Concavity between exact solutions for a linear rotor in an axial field

(a) A linear rotor has H = L² + V with V = −3 cos θ − cos²θ, in units of its rotational constant. E₀ is its lowest energy. Enclose E₀ using nearby potentials whose lowest states are known in closed form.
(b) As in (a), with V = −(9/2) cos θ − (9/4) cos²θ.
(c) As in (a), with V = −9 cos θ − 9 cos²θ.

Bounds, including those on roots, are rounded outwards (lower ones down, upper ones up). Gaps and percentages come from the rounded numbers as printed.

(a) The ground state has no node, so work among functions of θ alone. Here ∇²ψ = ψ″ + ψ′ cot θ, with weight sin θ. With c = cos θ ∈ [−1, 1], V = −c² − 3c.

Let λ be the coefficient of c in V, here −3. The lowest level E(λ) is a minimum of linear functions, so it is concave. With φ = e^c,
  Hφ = [(λ + 2)c − 1]φ
  H(cφ) = [(λ + 4)c² + c − 2]φ
  H(c²φ) = [(λ + 6)c³ + 5c² − 4c − 2]φ
At λ = −2N − 2, H keeps polynomials of degree N in c, times φ. The N + 1 eigenfunctions so found have at most N nodes in 0 < θ < π, so they are the lowest.

N = 0, λ = −2: E = −1.

N = 1, λ = −4: the matrix [[−1, −2], [−2, 1]] has the characteristic polynomial E² − 5, with lowest root −√5, between −2.2361 and −2.236.

N = 2, λ = −6: the matrix [[−1, −2, −2], [−4, 1, −4], [0, −2, 5]] has the characteristic polynomial E³ − 5E² − 17E + 53, with lowest root between −3.6469 and −3.6468.

The chord from N = 0 to 1 lies under the curve, so E₀ ≥ (1/2)(−1) + (1/2)(−2.2361) ≥ −1.6181. The chord from N = 2 to 1, continued, lies over it: E₀ ≤ (3/2)(−2.236) − (1/2)(−3.6469) ≤ −1.5305.

A trial state does better. Take ψ = 1 + 5c/3 + c², so that ψ′ = (−2c − 5/3) sin θ. Averaging over the normalized measure, ⟨cⁿ⁺²⟩/⟨cⁿ⟩ = (n + 1)/(n + 3) and odd moments vanish, so ⟨c²⟩ = 1/3, ⟨c⁴⟩ = 1/5 and ⟨c⁶⟩ = 1/7. Then
  norm = ⟨c⁴ + 10c³/3 + 43c²/9 + 10c/3 + 1⟩ = 1/5 + 43/27 + 1 = 377/135
  kinetic = ⟨−4c⁴ − 20c³/3 + 11c²/9 + 20c/3 + 25/9⟩ = −4/5 + 11/27 + 25/9 = 322/135
  potential = ⟨−c⁶ − 19c⁵/3 − 133c⁴/9 − 53c³/3 − 11c² − 3c⟩ = −1/7 − 133/45 − 11/3 = −2131/315
and E₀ ≤ (322/135 − 2131/315)/(377/135) = −4139/2639 < −1.5683.

So −1.6181 ≤ E₀ ≤ −1.5683, a gap of 2.1% of the zero-point energy (2.41). Numerically (uncertified) E₀ ≈ −1.58525. On the same scale the lower bound misses it by 1.4%, and the upper bounds −1.5305 and −1.5683 by 2.3% and 0.70%.

(b) With c = cos θ ∈ [−1, 1], V = −9c²/4 − 9c/2.

Let λ be the coefficient of c in V, here −9/2. With φ = e^(3c/2),
  Hφ = [(λ + 3)c − 9/4]φ
  H(cφ) = [(λ + 6)c² − c/4 − 3]φ
  H(c²φ) = [(λ + 9)c³ + 15c²/4 − 6c − 2]φ
At λ = −3N − 3, H keeps polynomials of degree N in c, times φ.

N = 0, λ = −3: E = −9/4.

N = 1, λ = −6: the matrix [[−9/4, −3], [−3, −1/4]] has the characteristic polynomial E² + 5E/2 − 135/16, with lowest root −5/4 − √10, between −4.4123 and −4.4122.

N = 2, λ = −9: the matrix [[−9/4, −3, −2], [−6, −1/4, −6], [0, −3, 15/4]] has the characteristic polynomial E³ − 5E²/4 − 717E/16 + 3897/64, with lowest root between −6.7397 and −6.7396.

The chord from N = 0 to 1 lies under the curve, so E₀ ≥ (1/2)(−2.25) + (1/2)(−4.4123) ≥ −3.3312. The chord from N = 2 to 1, continued, lies over it: E₀ ≤ (3/2)(−4.4122) − (1/2)(−6.7397) ≤ −3.2484.

A rough trial state does no better. Take ψ = 1 + 2c + 3c²/2, so that ψ′ = (−3c − 2) sin θ. Averaging over the normalized measure, ⟨cⁿ⁺²⟩/⟨cⁿ⟩ = (n + 1)/(n + 3) and odd moments vanish, so ⟨c²⟩ = 1/3, ⟨c⁴⟩ = 1/5 and ⟨c⁶⟩ = 1/7. Then
  norm = ⟨9c⁴/4 + 6c³ + 7c² + 4c + 1⟩ = 9/20 + 7/3 + 1 = 227/60
  kinetic = ⟨−9c⁴ − 12c³ + 5c² + 12c + 4⟩ = −9/5 + 5/3 + 4 = 58/15
  potential = ⟨−81c⁶/16 − 189c⁵/8 − 171c⁴/4 − 81c³/2 − 81c²/4 − 9c/2⟩ = −81/112 − 171/20 − 27/4 = −8973/560
and E₀ ≤ (58/15 − 8973/560)/(227/60) = −20423/6356 < −3.2131.

So −3.3312 ≤ E₀ ≤ −3.2484, a gap of 2.4% of the zero-point energy (3.45). Numerically (uncertified) E₀ ≈ −3.30114. On the same scale the lower bound misses it by 0.87%, and the upper bounds −3.2484 and −3.2131 by 1.5% and 2.6%.

(c) With c = cos θ ∈ [−1, 1], V = −9c² − 9c.

Let λ be the coefficient of c in V, here −9. With φ = e^(3c),
  Hφ = [(λ + 6)c − 9]φ
  H(cφ) = [(λ + 12)c² − 7c − 6]φ
  H(c²φ) = [(λ + 18)c³ − 3c² − 12c − 2]φ
At λ = −6N − 6, H keeps polynomials of degree N in c, times φ.

N = 0, λ = −6: E = −9.

N = 1, λ = −12: the matrix [[−9, −6], [−6, −7]] has the characteristic polynomial E² + 16E + 27, with lowest root −8 − √37, between −14.0828 and −14.0827.

N = 2, λ = −18: the matrix [[−9, −6, −2], [−12, −7, −12], [0, −6, −3]] has the characteristic polynomial E³ + 19E² − 33E − 531, with lowest root between −19.2834 and −19.2833.

The chord from N = 0 to 1 lies under the curve, so E₀ ≥ (1/2)(−9) + (1/2)(−14.0828) ≥ −11.5414. The chord from N = 2 to 1, continued, lies over it: E₀ ≤ (3/2)(−14.0827) − (1/2)(−19.2834) ≤ −11.4823.

A rough trial state does no better. Take ψ = 1 + 6c + 7c², so that ψ′ = (−14c − 6) sin θ. Averaging over the normalized measure, ⟨cⁿ⁺²⟩/⟨cⁿ⟩ = (n + 1)/(n + 3) and odd moments vanish, so ⟨c²⟩ = 1/3, ⟨c⁴⟩ = 1/5 and ⟨c⁶⟩ = 1/7. Then
  norm = ⟨49c⁴ + 84c³ + 50c² + 12c + 1⟩ = 49/5 + 50/3 + 1 = 412/15
  kinetic = ⟨−196c⁴ − 168c³ + 160c² + 168c + 36⟩ = −196/5 + 160/3 + 36 = 752/15
  potential = ⟨−441c⁶ − 1197c⁵ − 1206c⁴ − 558c³ − 117c² − 9c⟩ = −63 − 1206/5 − 39 = −1716/5
and E₀ ≤ (752/15 − 1716/5)/(412/15) = −1099/103 < −10.6699.

So −11.5414 ≤ E₀ ≤ −11.4823, a gap of 0.91% of the zero-point energy (6.48). Numerically (uncertified) E₀ ≈ −11.52280. On the same scale the lower bound misses it by 0.29%, and the upper bounds −11.4823 and −10.6699 by 0.63% and 13%.